Rydberg blockade on a 22-site patch of the kagome lattice, at detuning Δ = 6

22 atoms sit on a triangular grid of spacing 1 (dots are empty):
   .   1   .   2   .
 .   3   4   5   6   .
   7   .   8   .   9
10  11  12  13  14  15
   .  16   .  17   .
 .  18  19  20  21   .
   .   .  22   .   .
A radius of 1.9 blockades 61 pairs. No such pair may be doubly excited. In units of half the Rabi frequency, H = −Σ σˣᵢ − Δk on the allowed configurations, where k counts excited atoms and Δ = 6. Bound the lowest energy E₀.

Bounds, including those on Hψ/ψ, ⟨k⟩ and the cliques' levels, are rounded outwards (lower ones down, upper ones up) unless marked ≈. Widths come from the printed bounds.

Keeping the blockade only inside the cliques {1,3,4}, {2}, {5,6,8}, {7,10,11}, {9,14,15}, {12,13,17}, {16,18,19}, {20,21,22} enlarges the space, which can only lower the energy. Each clique is then a superatom whose drive grows as √size, with lowest level −(6 + √(36 + 4×3))/2 > −6.465 and −(6 + √(36 + 4×1))/2 > −6.163, so E₀ ≥ −7×6.465 − 6.163 = −51.418.

Off-diagonal elements are ≤ 0, so E₀ ≥ min Hψ/ψ for any ψ > 0 (Barta). The N(k) configurations with k excitations leave at most F(k) atoms free to be excited. Take ψ = 2.3ᵏ. Then Hψ/ψ (last column) is lowest for an excited set that leaves the most free:
k | N | such a set | its free atoms | F | −k/2.3 − 6k − 2.3F ≥
0 | 1 | {} | {1…22} | 22 | −50.6
1 | 22 | {1} | {2,6…22} | 18 | −47.84
2 | 170 | {1,2} | {7…22} | 16 | −49.67
3 | 587 | {1,2,7} | {8,9,13…22} | 12 | −46.91
4 | 967 | {1,2,7,8} | {9,15…22} | 9 | −46.44
5 | 788 | {1,2,7,8,9} | {16…22} | 7 | −48.28
6 | 328 | {1,2,7,8,9,16} | {17,21,22} | 3 | −45.51
7 | 60 | {1,2,7,8,9,16,17} | {22} | 1 | −47.35
8 | 1 | {1,2,7,8,9,16,17,22} | {} | 0 | −51.48
So this ψ gives E₀ ≥ −51.48. From above, ψ = 43ᵏ weights the rows by N×1849ᵏ, mostly k = 7 (3.1%) and k = 8 (96.8%). The unrounded weights give ⟨k⟩ ≥ 7.9683, so E₀ ≤ −(6 + 2/43)⟨k⟩ ≤ −48.18.

Now let ψ be any function of k. Barta gives E₀ ≥ −49.45 if every ratio r(k) = ψ(k+1)/ψ(k) has F(k)r(k) ≤ 49.45 − 6k − k/r(k−1). Rounding each down:
  r(0) = 49.45/22 → 2.247
  r(1) = (49.45 − 6 − 1/2.247)/18 → 2.389
  r(2) = (49.45 − 12 − 2/2.389)/16 → 2.288
  r(3) = (49.45 − 18 − 3/2.288)/12 → 2.511
  r(4) = (49.45 − 24 − 4/2.511)/9 → 2.65
  r(5) = (49.45 − 30 − 5/2.65)/7 → 2.509
  r(6) = (49.45 − 36 − 6/2.509)/3 → 3.686
  r(7) = (49.45 − 42 − 7/3.686)/1 → 5.55
and finally 49.45 − 48 − 8/5.55 ≈ 0.0086 ≥ 0. This is a tridiagonal eigenproblem with squared off-diagonals (k+1)F(k) = 22, 36, 48, 48, 45, 42, 21, 8. Rayleigh's upper bound replaces F(k) by its mean (k+1)N(k+1)/N(k), giving 22, 2²×170/22 ≈ 30.9, 3²×587/170 ≈ 31.1, 4²×967/587 ≈ 26.4, 5²×788/967 ≈ 20.4, 6²×328/788 ≈ 15.0, 7²×60/328 ≈ 8.96, 8²×1/60 ≈ 1.07.

Or each excited atom brings its own factor:
atoms | neighbours | factor | true occupation ≈
1, 2 | 1: {3,4,5} | 4.63 | 0.97
10, 15 | 10: {7,11,16} | 0.91 | <0.0001
18, 21 | 18: {11,16,19,22} | 0.91 | <0.0001
22 | 22: {18,19,20,21} | 4.63 | 0.97
3, 6 | 3: {1,4,7,8,11} | 0.91 | <0.0001
7, 9 | 7: {3,4,10,11,12} | 4.63 | 0.97
19, 20 | 19: {12,16,17,18,20,22} | 0.91 | <0.0001
4, 5 | 4: {1,2,3,5,7,8,12} | 0.91 | <0.0001
11, 14 | 11: {3,7,8,10,12,16,18} | 0.91 | <0.0001
16, 17 | 16: {10,11,12,13,18,19,20} | 4.63 | 0.97
8 | 8: {3,4,5,6,11,12,13,14} | 4.63 | 0.97
12, 13 | 12: {4,7,8,11,13,16,17,19} | 0.91 | <0.0001
Of the 2924 configurations, none is worse than the first of these three:
  none excited, all free: −8×4.63 − 14×0.91 ≥ −49.780
  {1,2,7,8,9,16,17,22} excited, none free: −48 − 8/4.63 ≥ −49.728
  {3,5,10,12,14,18,20} excited, none free: −42 − 7/0.91 ≥ −49.693
So E₀ ≥ −49.780, against −51.48 with one factor.

Barta's and Rayleigh's bounds, each optimized separately, with parameters counted after symmetry and widths relative to the 1.298653 that driving provably gains below −48:
  ψ(k), from the two tridiagonal eigenvalues (8 parameters): [−49.4433, −48.1972], 96.0%
  a factor per excited atom (12 parameters): [−49.7276, −49.2986], 33%
  × a function of k (19 parameters): [−49.3212, −49.2986], 1.7%
  × a factor per free atom (31 parameters, 0.5 s): [−49.29885, −49.29865], 0.015%
  × pair factors at distance 2 in the blockade graph (81 parameters, 1 s): [−49.298695, −49.298652], 0.0033%
  eigenvector (all 2924 configurations): [−49.298654, −49.298653]

With 81 parameters, the ψ found by minimizing ⟨H⟩ has min Hψ/ψ ≈ −128.53, while Barta's best ψ has ⟨H⟩ ≈ −49.298647.

Eigenvectors also give E₀ ≥ −47.3522 at Δ = 5.75 and −51.2492 at 6.25. By concavity in Δ, the ground state's ⟨k⟩ lies between 4(49.298653 − 47.3522) = 7.785812 and 4(51.2492 − 49.298653) = 7.802188. So a measurement finds the one maximum independent set with probability ≥ ⟨k⟩ − 7 ≥ 0.785812 (numerically 0.81).